The anatomy of a DQG certificate for HBAsH, (10e, 10o)

The model geometry is planar Cs, with these bond lengths in Å: B–As 1.80; B–H1 1.19; As–H2 1.69. Angles: As–B–H1 180°, H2–As–B 47°. H is the Coulomb Hamiltonian of 10 electrons in the 10 natural orbitals of a ¹A′ CASSCF/cc-pVDZ solution, with 15 inner orbitals (11 a′, 4 a″) kept full. This finite model is defined by its integrals in double precision, and its lower bounds say nothing about the continuum.

Orbitals (Cs labels; main atomic weights):
1 (a′): σ(B–As, As–H2); As 4s 70%, B 2s 11%
2 (a′): σ(B–H1); H1 1s 46%, B 2p 34%
3 (a′): σ(B–As); As 4p 55%, B 2s 15%
4 (a′): in-plane π(B–As); As 4p 36%, H2 1s 30%, B 2p 29%
5 (a″): π(B–As); As 4p 66%, B 2p 33%
6 (a″): π*(B–As); B 2p 63%, As 4p 33%
7 (a′): in-plane π*(B–As); As 4p 58%, B 2p 22%
8 (a′): σ*(B–As, B–H1); B 2s 40%, As 4p 34%
9 (a′): nonbonding; B 2p 48%, H2 1s 42%
10 (a′): σ*(B–As, B–H1); H1 1s 38%, B 2p 35%

The determinant Φ with occupations |2222200000⟩ lies at −2259.9535 hartree. E is H's lowest singlet eigenvalue, in millihartree (mEh) from there, and −E will be called the correlation energy. Which spin and symmetry blocks of the D, Q and G conditions carry the lower bound, and which squares hold its slack?

Energy bounds are rounded outwards (lower ones down, upper ones up). The gaps and percentages that follow come from the printed numbers, except the channels' shares in Φ and Ψ, which are rounded to add up to 100%.

⟨H⟩ is linear in the one- and two-electron density matrices (the moments), so its minimum under conditions that every state obeys is a lower bound, here certified in interval arithmetic. The minimizing moments are called the optimum. With annihilators a, occupations n = a†a and their total N, ⟨B†B⟩ ≥ 0 for any linear combination B of monomials aa (D), a†a† (Q) or a†a (G). The moments are spin-invariant, and obey the sum rules ⟨X(N − 10)⟩ = ⟨XS_z⟩ = 0 for X = 1 or a†a. So the 10 electrons form 15 singlet and 30 triplet pairs, as do the 10 holes. The singlet operators are P(p,q) = (a_p↑a_q↓ + a_q↑a_p↓)/√2, P(p,p) = a_p↑a_p↓ and C(p,q) = (a†_p↑a_q↑ + a†_p↓a_q↓)/√2, and the triplets are represented by R(p,q) = a_p↑a_q↑ and M(p,q) = a†_p↑a_q↓. Each condition thus splits into a singlet and a triplet channel, which are matrices with a row for each operator.

Full CI (9,996 ¹A′ functions) gives a state Ψ with the leading weights |2222200000⟩ 0.910, |2222020000⟩ 0.016, |2221111000⟩ 0.012, |2220202000⟩ 0.0068, |2212110100⟩ 0.0062, |2220200020⟩ 0.0050 and occupations 1.990, 1.978, 1.961, 1.945, 1.938, 0.066, 0.052, 0.029, 0.023, 0.017. Ψ proves E ≤ −106.1 and is numerically exact, so a lower bound's gap to that is its own slack. DQG gives E ≥ −137.4 in 2.0 s, a gap of 31.3 mEh, or 30% of the correlation energy.

The multipliers found write H − L = Σ w B†B, with L the bound and w ≥ 0 in mEh, up to the sum rules and the spin average. So in Φ the squares add up to −L = 137.4 mEh. These are the largest, with the leading terms of each normalized B (all such details are uncertified).
block | terms of B that annihilate Φ | its other terms | w | ⟨B†B⟩ in Φ | product
G singlet A′ | 0.37 C(3,8) − 0.35 C(5,6) + 0.30 C(4,7) + … | 0.39 C(2,2) − 0.15 C(1,1) − 0.14 C(6,5) + 0.10 C(7,4) − 0.10 C(3,3) + … | 1072 | 0.043 | 46.1
G singlet A′ | 0.44 C(2,10) − 0.31 C(2,8) + 0.29 C(3,10) + … | −0.35 C(2,2) + 0.13 C(4,4) + 0.11 C(3,3) + 0.10 C(1,1) + 0.06 C(7,4) + … | 654 | 0.018 | 11.8
Q singlet A′ | 0.67 P†(1,1) + 0.43 P†(3,3) − 0.42 P†(1,3) + … | 0.11 P†(7,7) + 0.08 P†(6,6) + 0.07 P†(8,8) + 0.04 P†(8,10) + 0.03 P†(7,8) + … | 443 | 0.026 | 11.5
G singlet A′ | 0.50 C(4,9) − 0.33 C(1,4) + 0.30 C(2,10) + … | −0.12 C(2,2) + 0.09 C(5,5) + 0.09 C(9,4) − 0.08 C(4,4) + 0.06 C(3,3) + … | 613 | 0.016 | 9.81
That is 58% of the sum.

In Ψ they add up to the gap, and the bound would be exact if every B annihilated Ψ. These are the largest there.
block | terms of B that annihilate Φ | its other terms | w | ⟨B†B⟩ in Ψ | product
G singlet A′ | 0.37 C(3,8) − 0.35 C(5,6) + 0.30 C(4,7) + … | 0.39 C(2,2) − 0.15 C(1,1) − 0.14 C(6,5) + 0.10 C(7,4) − 0.10 C(3,3) + … | 1072 | 0.0019 | 2.04
G singlet A″ | 0.54 C(3,6) − 0.40 C(1,5) + 0.32 C(6,8) + … | 0.06 C(6,3) − 0.04 C(6,2) − 0.04 C(9,5) + 0.03 C(10,5) + 0.02 C(7,5) + … | 311 | 0.0055 | 1.71
G singlet A′ | 0.50 C(4,9) − 0.33 C(1,4) + 0.30 C(2,10) + … | −0.12 C(2,2) + 0.09 C(5,5) + 0.09 C(9,4) − 0.08 C(4,4) + 0.06 C(3,3) + … | 613 | 0.0027 | 1.66
G singlet A′ | 0.44 C(2,10) − 0.31 C(2,8) + 0.29 C(3,10) + … | −0.35 C(2,2) + 0.13 C(4,4) + 0.11 C(3,3) + 0.10 C(1,1) + 0.06 C(7,4) + … | 654 | 0.0019 | 1.24
That is 21% of the sum.

Each channel's share of those two sums, over all its squares before rounding, and the bound without it:
channel | rows | in Φ | in Ψ | E ≥ without it | factor on the gap
D singlet | 55 | 8% | 7% | −141.9 | ×1.14
D triplet | 45 | < 1% | 5% | −138.3 | ×1.03
Q singlet | 55 | 17% | 15% | −150.0 | ×1.40
Q triplet | 45 | < 1% | 2% | −137.5 | ×1.00
G singlet | 100 | 62% | 50% | −901 | ×25.4
G triplet | 100 | 13% | 21% | −150.0 | ×1.40

Without the G singlet, the optimum violates G, for example on orbitals 3 [σ(B–As)], 5 [π(B–As)], 6 [π*(B–As)] and 8 [σ*(B–As, B–H1)]. Take B₁ = a†₆↓a₅↓, B₂ = a†₈↑a₃↑ and B₃ = a†₅↑a₆↑.
rounded mean of | Ψ | optimum
B₁†B₁ = n₅↓(1−n₆↓) = n₅↓ − n₅↓n₆↓ | 0.964 | 0.580
B₂†B₂ = n₃↑(1−n₈↑) = n₃↑ − n₃↑n₈↑ | 0.975 | 0.518
B₃†B₃ = (1−n₅↑)n₆↑ = n₆↑ − n₅↑n₆↑ | 0.029 | 0.167
B₁†B₂ = a†₅↓a₆↓a†₈↑a₃↑ = −a†₅↓a†₈↑a₆↓a₃↑ | −0.010 | 0.029
B₁†B₃ = a†₅↓a₆↓a†₅↑a₆↑ = a†₅↑a†₅↓a₆↓a₆↑ | −0.128 | −0.335
B₂†B₃ = a†₃↑a₈↑a†₅↑a₆↑ = −a†₃↑a†₅↑a₈↑a₆↑ | 0.036 | 0.277
For B = B₁ − B₂ + 2B₃, the last column gives ⟨B†B⟩ = 0.580 + 0.518 + 4×0.167 − 2×0.029 − 4×0.335 − 4×0.277 = −0.740, against 1.419 in Ψ.

Without the Q singlet, the optimum violates Q, for example on orbitals 1 [σ(B–As, As–H2)], 5 [π(B–As)] and 6 [π*(B–As)]. Take B₁ = a†₆↑a†₆↓, B₂ = a†₅↑a†₅↓ and B₃ = a†₁↑a†₁↓.
rounded mean of | Ψ | optimum
B₁†B₁ = (1−n₆↑)(1−n₆↓) = 1 − n₆↑ − n₆↓ + n₆↑n₆↓ | 0.954 | 0.945
B₂†B₂ = (1−n₅↑)(1−n₅↓) = 1 − n₅↑ − n₅↓ + n₅↑n₅↓ | 0.019 | 0.025
B₃†B₃ = (1−n₁↑)(1−n₁↓) = 1 − n₁↑ − n₁↓ + n₁↑n₁↓ | 0.002 | 0.008
B₁†B₂ = a₆↓a₆↑a†₅↑a†₅↓ = a†₅↑a†₅↓a₆↓a₆↑ | −0.128 | −0.143
B₁†B₃ = a₆↓a₆↑a†₁↑a†₁↓ = a†₁↑a†₁↓a₆↓a₆↑ | −0.013 | −0.064
B₂†B₃ = a₅↓a₅↑a†₁↑a†₁↓ = a†₁↑a†₁↓a₅↓a₅↑ | 0.003 | −0.005
For B = B₁ + 4B₂ + 4B₃, the last column gives ⟨B†B⟩ = 0.945 + 16×0.025 + 16×0.008 − 8×0.143 − 8×0.064 − 32×0.005 = −0.343, against 0.258 in Ψ.

Without the G triplet, the optimum violates G, for example on orbitals 1 [σ(B–As, As–H2)] and 3 [σ(B–As)]. Take B₁ = a†₃↑a₁↓ and B₂ = a†₁↑a₃↓.
rounded mean of | Ψ | optimum
B₁†B₁ = n₁↓(1−n₃↑) = n₁↓ − n₁↓n₃↑ | 0.0182 | 0.0152
B₂†B₂ = (1−n₁↑)n₃↓ = n₃↓ − n₁↑n₃↓ | 0.0036 | 0.0017
B₁†B₂ = a†₁↓a₃↑a†₁↑a₃↓ = −a†₁↑a†₁↓a₃↓a₃↑ | −0.0036 | −0.0116
In the last column the cross term's size exceeds the Cauchy–Schwarz limit √(0.0152×0.0017) = 0.0051. For B = B₁ + B₂, ⟨B†B⟩ = 0.0152 + 0.0017 − 2×0.0116 = −0.0063, against 0.0146 in Ψ.

Without the D singlet, the optimum violates D, for example on orbitals 4 [in-plane π(B–As)], 7 [in-plane π*(B–As)] and 9 [nonbonding]. Take B₁ = a₄↓a₄↑, B₂ = a₇↓a₇↑ and B₃ = a₉↓a₉↑.
rounded mean of | Ψ | optimum
B₁†B₁ = n₄↑n₄↓ | 0.959 | 0.958
B₂†B₂ = n₇↑n₇↓ | 0.013 | 0.020
B₃†B₃ = n₉↑n₉↓ | 0.007 | 0.012
B₁†B₂ = a†₄↑a†₄↓a₇↓a₇↑ | −0.085 | −0.105
B₁†B₃ = a†₄↑a†₄↓a₉↓a₉↑ | −0.071 | −0.105
B₂†B₃ = a†₇↑a†₇↓a₉↓a₉↑ | 0.006 | −0.002
For B = B₁ + 3B₂ + 4B₃, the last column gives ⟨B†B⟩ = 0.958 + 9×0.020 + 16×0.012 − 6×0.105 − 8×0.105 − 24×0.002 = −0.188, against 0.254 in Ψ.

Dropping a single symmetry block of G gives these lower bounds, and factors on the gap.
symmetry | rows | singlet | triplet
A′ | 68 | −900 (×25.4) | −149.6 (×1.39)
A″ | 32 | −146.1 (×1.28) | −137.8 (×1.01)